Lower bounds from smaller clusters, for charges (−1, −1, +3, −1) of masses (3, 2, 1, 1)

Four point charges move in continuous three-dimensional space, with H = Σ pᵢ²/2mᵢ + Σᵢ<ⱼ qᵢqⱼ/rᵢⱼ and ħ = 1. Particles 1 to 4 have charges −1, −1, +3, −1 and masses 3, 2, 1, 1. E is the bottom of the spectrum, at zero total momentum. Labels such as 13 name groups of particles. Bound E by splitting H.

Bounds are rounded outwards (lower ones down, upper ones up). Gaps, and percentages of them, come from the printed numbers.

If H is split into pieces, E is at least the sum of their ground energies. An attraction −g/r with kinetic energy νk²/2, where the momentum k is conjugate to the separation, has the ground energy −g²/(2ν). An isolated pair has ν = 1/mᵢ + 1/mⱼ:
attracting pairs | g | ν | energy alone
13 | 3 | 4/3 | −3.375
23 | 3 | 1.5 | −3
34 | 3 | 2 | −2.25

Drop the repulsions (12, 14, 24) and divide each particle's kinetic energy equally among its attractions. Rounded down, the pairs get ν₁₃ = 2/3; ν₂₃ = 5/6; ν₃₄ = 4/3, so E ≥ −½[9/(2/3) + 9/(5/6) + 9/(4/3)] = −15.525. Better, particle 3 gives 0.58 to 13 and 0.42 to 23. Then ν₁₃ = 0.9133; ν₂₃ = 0.92; ν₃₄ = 1, and E ≥ −½[9/0.9133 + 9/0.92 + 9/1] ≥ −14.319.

At zero total momentum p₁ can be eliminated, and any combination Σcₙpₙ with cⱼ − cᵢ = 1 (and c₁ = 0) is conjugate to the separation of i and j. A semidefinite program picks
k₁₃ = 0.557p₂ + p₃ + 0.547p₄, ν₁₃ = 1.1
k₂₃ = −0.636p₂ + 0.364p₃ − 0.002p₄, ν₂₃ = 1.214
k₃₄ = −0.003p₂ − 0.211p₃ + 0.789p₄, ν₃₄ = 1.611
To three decimals, Σνk² is 0.832p₂² + 1.333p₃² + 1.332p₄² + 0.665p₂·p₃ + 0.666p₂·p₄ + 0.665p₃·p₄, and twice the kinetic energy is 0.833p₂² + 1.333p₃² + 1.333p₄² + 0.667p₂·p₃ + 0.667p₂·p₄ + 0.667p₃·p₄. Unrounded, the latter minus the former is positive semidefinite. So E ≥ −½[9/1.1 + 9/1.214 + 9/1.611] ≥ −10.591.

A triple can also keep part of a repulsion. Each takes a positive part of the kinetic form, which fixes its three ν (rounded here, with their shares of the isolated values; the rest of each is spent in triples that lack that pair). Its energy is at least inf (hφ)/φ for its Hamiltonian h and any φ > 0 (Barta). Here log φ is a polynomial of 255 terms in compactified distances, and Bernstein expansions verify the infimum. With optimized shares:
123: potential −1.89/r₁₃ − 1.83/r₂₃ + 1/r₁₂, with ν₁₃ = 0.8188 (61%), ν₂₃ = 0.8854 (59%), ν₁₂ = 0.3403 (41%). Its pair 13 alone would have −2.181, and the triple is above −3.1104.
134: potential −1.11/r₁₃ − 1.53/r₃₄ + 1/r₁₄, with ν₁₃ = 0.4702 (35%), ν₃₄ = 0.9340 (47%), ν₁₄ = 0.4211 (32%). Its pair 13 alone would have −1.310, and the triple is above −1.6491.
234: potential −1.17/r₂₃ − 1.47/r₃₄ + 1/r₂₄, with ν₂₃ = 0.5544 (37%), ν₃₄ = 0.9160 (46%), ν₂₄ = 0.5323 (35%). Its pair 23 alone would have −1.235, and the triple is above −1.5285.
So E ≥ −3.1104 − 1.6491 − 1.5285 ≥ −6.288.

From above, 200 correlated Gaussians give E ≤ −6.113, in ball arithmetic. Relative to that energy:
pieces | E ≥ | gap | seconds
pairs, equal shares | −15.525 | 154% | –
pairs, tuned shares | −14.319 | 134% | –
pairs, mixed momenta | −10.591 | 73% | 0.03
triples | −6.288 | 2.9% | 55
Thus −6.288 ≤ E ≤ −6.113, from the row for triples. Triples close 96% of the gap that pairs leave.

The rest is uncertified. The triples' own trial energies add up to −6.264, so up to about 14% of their gap comes from bounding them, and the rest from the splitting. With the repulsions dropped, the best triples would give about −10.4. In the Gaussian state the repulsion is 1.40 (12), 0.899 (14) and 0.836 (24), or 70% of the pairs' gap of 4.478. Each triple's mean in that state exceeds its bound. The last column is the loss, relative to |E|, of the best splitting without that triple and its copies.
triple | mean | excess, over all copies | loss without it
123 | −3.0581 | 0.0523 | 28%
134 | −1.5898 | 0.0593 | 18%
234 | −1.4656 | 0.0629 | 16%

The relaxations' optimal ⟨1/r⟩, beside the Gaussian state's:
pairs | coupling | pairs' optimum | triples' optimum | Gaussians
12 | +1 | dropped | 1.3 | 1.40
13 | −3 | 2.73 | 2.2 | 2.19
14 | +1 | dropped | 0.87 | 0.899
23 | −3 | 2.47 | 1.9 | 1.86
24 | +1 | dropped | 0.80 | 0.836
34 | −3 | 1.86 | 1.1 | 1.06